The first gap of the optical superlattice 2 cos 8x − 2.5 cos 10x

An atom on the infinite line has H = −d²/dx² + V with V = 2 cos 8x − 2.5 cos 10x, of period π, in recoil units. Bound the gap between bands 1 and 2.

Bounds are rounded outwards (lower ones down, upper ones up). Percentages, and bounds on the gap for this V, come from the printed numbers.

V is even, so by Floquet theory gap n lies between the levels aₙ and bₙ that grow out of cos nx and sin nx. Here they are a₁ and b₁, of antiperiod π. Subdividing the period proves V ≥ v = −4.25, against −4.5 from the amplitudes alone.

a₁ is the lowest level among cos x, cos 3x, cos 5x, …, where
V cos x = cos 7x − 0.25 cos 9x − 1.25 cos 11x
V cos 3x = cos 5x − 1.25 cos 7x + cos 11x − 1.25 cos 13x
V cos 5x = cos 3x − 1.25 cos 5x + cos 13x − 1.25 cos 15x
V cos 7x = cos x − 1.25 cos 3x + cos 15x − 1.25 cos 17x
V cos 9x = −0.25 cos x + cos 17x − 1.25 cos 19x
Twice the mean of f(H − E)g, for f and g up to cos 9x, is the matrix

  [1 − E, 0, 0, 1, −0.25]
  [0, 9 − E, 1, −1.25, 0]
  [0, 1, 23.75 − E, 0, 0]
  [1, −1.25, 0, 49 − E, 0]
  [−0.25, 0, 0, 0, 81 − E]

At E = 0.979 its pivots in Gaussian elimination (exact in sign) are 0.0210, 8.02, 22.6, 0.206 and −611. As one is negative, min–max gives a₁ < 0.979. On the omitted waves H − E ≥ q² + v − E, where q ≥ 11 is the wave number. So the Schur complement is at least the matrix minus Σ uuᵀ/(q² + v − E), with u each wave's column of couplings. For the lower bound take E = 0.964:

omitted | u | denominator
cos 11x | (−1.25, 1, 0, 0, 0) | 121 − 4.25 − 0.964 = 115.786
cos 13x | (0, −1.25, 1, 0, 0) | 169 − 4.25 − 0.964 = 163.786
cos 15x | (0, 0, −1.25, 1, 0) | 225 − 4.25 − 0.964 = 219.786
cos 17x | (0, 0, 0, −1.25, 1) | 289 − 4.25 − 0.964 = 283.786
cos 19x | (0, 0, 0, 0, −1.25) | 361 − 4.25 − 0.964 = 355.786

The entries that change are
(1, 1): 0.036 − 1.5625/115.786 ≈ 0.022505
(1, 2): 0 + 1.25/115.786 ≈ 0.010796
(2, 2): 8.036 − 1/115.786 − 1.5625/163.786 ≈ 8.017823
(2, 3): 1 + 1.25/163.786 ≈ 1.007632
(3, 3): 22.786 − 1/163.786 − 1.5625/219.786 ≈ 22.772785
(3, 4): 0 + 1.25/219.786 ≈ 0.005687
(4, 4): 48.036 − 1/219.786 − 1.5625/283.786 ≈ 48.025944
(4, 5): 0 + 1.25/283.786 ≈ 0.004405
(5, 5): 80.036 − 1/283.786 − 1.5625/355.786 ≈ 80.028085

The pivots become 0.0225, 8.01, 22.6, 3.22 and 38.7. As none is negative, a₁ ≥ 0.964.

b₁ is the lowest level among sin x, sin 3x, sin 5x, …, where
V sin x = −sin 7x + 2.25 sin 9x − 1.25 sin 11x
V sin 3x = −sin 5x + 1.25 sin 7x + sin 11x − 1.25 sin 13x
V sin 5x = −sin 3x + 1.25 sin 5x + sin 13x − 1.25 sin 15x
V sin 7x = −sin x + 1.25 sin 3x + sin 15x − 1.25 sin 17x
V sin 9x = 2.25 sin x + sin 17x − 1.25 sin 19x
Up to sin 9x the matrix is

  [1 − E, 0, 0, −1, 2.25]
  [0, 9 − E, −1, 1.25, 0]
  [0, −1, 26.25 − E, 0, 0]
  [−1, 1.25, 0, 49 − E, 0]
  [2.25, 0, 0, 0, 81 − E]

At E = 0.916 its pivots are 0.0840, 8.08, 25.2, 36.0 and −0.122. As one is negative, b₁ < 0.916. For the lower bound take E = 0.902:

omitted | u | denominator
sin 11x | (−1.25, 1, 0, 0, 0) | 121 − 4.25 − 0.902 = 115.848
sin 13x | (0, −1.25, 1, 0, 0) | 169 − 4.25 − 0.902 = 163.848
sin 15x | (0, 0, −1.25, 1, 0) | 225 − 4.25 − 0.902 = 219.848
sin 17x | (0, 0, 0, −1.25, 1) | 289 − 4.25 − 0.902 = 283.848
sin 19x | (0, 0, 0, 0, −1.25) | 361 − 4.25 − 0.902 = 355.848

The entries that change are
(1, 1): 0.098 − 1.5625/115.848 ≈ 0.0845125
(1, 2): 0 + 1.25/115.848 ≈ 0.0107900
(2, 2): 8.098 − 1/115.848 − 1.5625/163.848 ≈ 8.0798317
(2, 3): −1 + 1.25/163.848 ≈ −0.9923710
(3, 3): 25.348 − 1/163.848 − 1.5625/219.848 ≈ 25.3347896
(3, 4): 0 + 1.25/219.848 ≈ 0.0056857
(4, 4): 48.098 − 1/219.848 − 1.5625/283.848 ≈ 48.0879467
(4, 5): 0 + 1.25/283.848 ≈ 0.0044038
(5, 5): 80.098 − 1/283.848 − 1.5625/355.848 ≈ 80.0900861

The pivots become 0.0845, 8.08, 25.2, 36.0 and 0.420. As none is negative, b₁ ≥ 0.902.

So 0.048 ≤ a₁ − b₁ ≤ 0.077. With other numbers of waves in each sector:

waves | b₁ | a₁ | uncertainty/gap | time
1 | [0.89, 1.01] | [0.962, 1.001] | 255% | 2 ms
2 | [0.89, 1.01] | [0.962, 1.001] | 255% | 2 ms
3 | [0.89, 1.01] | [0.962, 1.001] | 255% | 2 ms
4 | [0.898, 0.980] | [0.964, 0.980] | 157% | 2 ms
5 | [0.902, 0.916] | [0.964, 0.979] | 46% | 2 ms
6 | [0.902809, 0.902829] | [0.9652109, 0.9652168] | 0.042% | 4 ms
7 | [0.902809, 0.902829] | [0.9652109, 0.9652166] | 0.041% | 2 ms
8 | [0.902809, 0.902827] | [0.9652110, 0.9652146] | 0.035% | 2 ms
9 | [0.9028101, 0.9028164] | [0.96521108, 0.96521160] | 0.011% | 2 ms
10 | [0.90281021, 0.90281061] | [0.96521108, 0.96521148] | 0.0013% | 5 ms
11 | [0.90281021, 0.90281023] | [0.96521108, 0.96521109] | 4.8×10⁻⁵% | 3 ms

The gap therefore lies in [0.06240085, 0.06240088]. Against a₁ ≈ 0.965211, the upper bound from five waves, 0.978310, is 0.013099 too high and the lower one, 0.964730, is 0.000481 too low. Using the smallest denominator throughout would leave it 0.000488 too low. Aronszajn's projection of V − v on the same waves leaves it 0.000395 too low.

A band's Wannier function is centred on x = 0 if its two edges have the same parity, and on π/2 otherwise (Kohn, Zak). Certified with up to 24 waves, and rounded outwards:

band | bottom | top | centre
1 | a₀ ≥ −0.06298 | b₁ ≤ 0.90282 | π/2
2 | a₁ ≥ 0.96521 | b₂ ≤ 3.92103 | π/2
3 | a₂ ≥ 3.92163 | a₃ ≤ 8.87424 | 0

Changing one amplitude:

amplitude of cos 10x | a₁ − b₁
2.5 | [−0.0625, −0.0624]
0 | 0, as the period shortens
−1.25 | [0.0312, 0.0313]
−2.5 | [0.0624, 0.0625]
−5 | [0.124, 0.125]
−7.5 | [0.186, 0.187]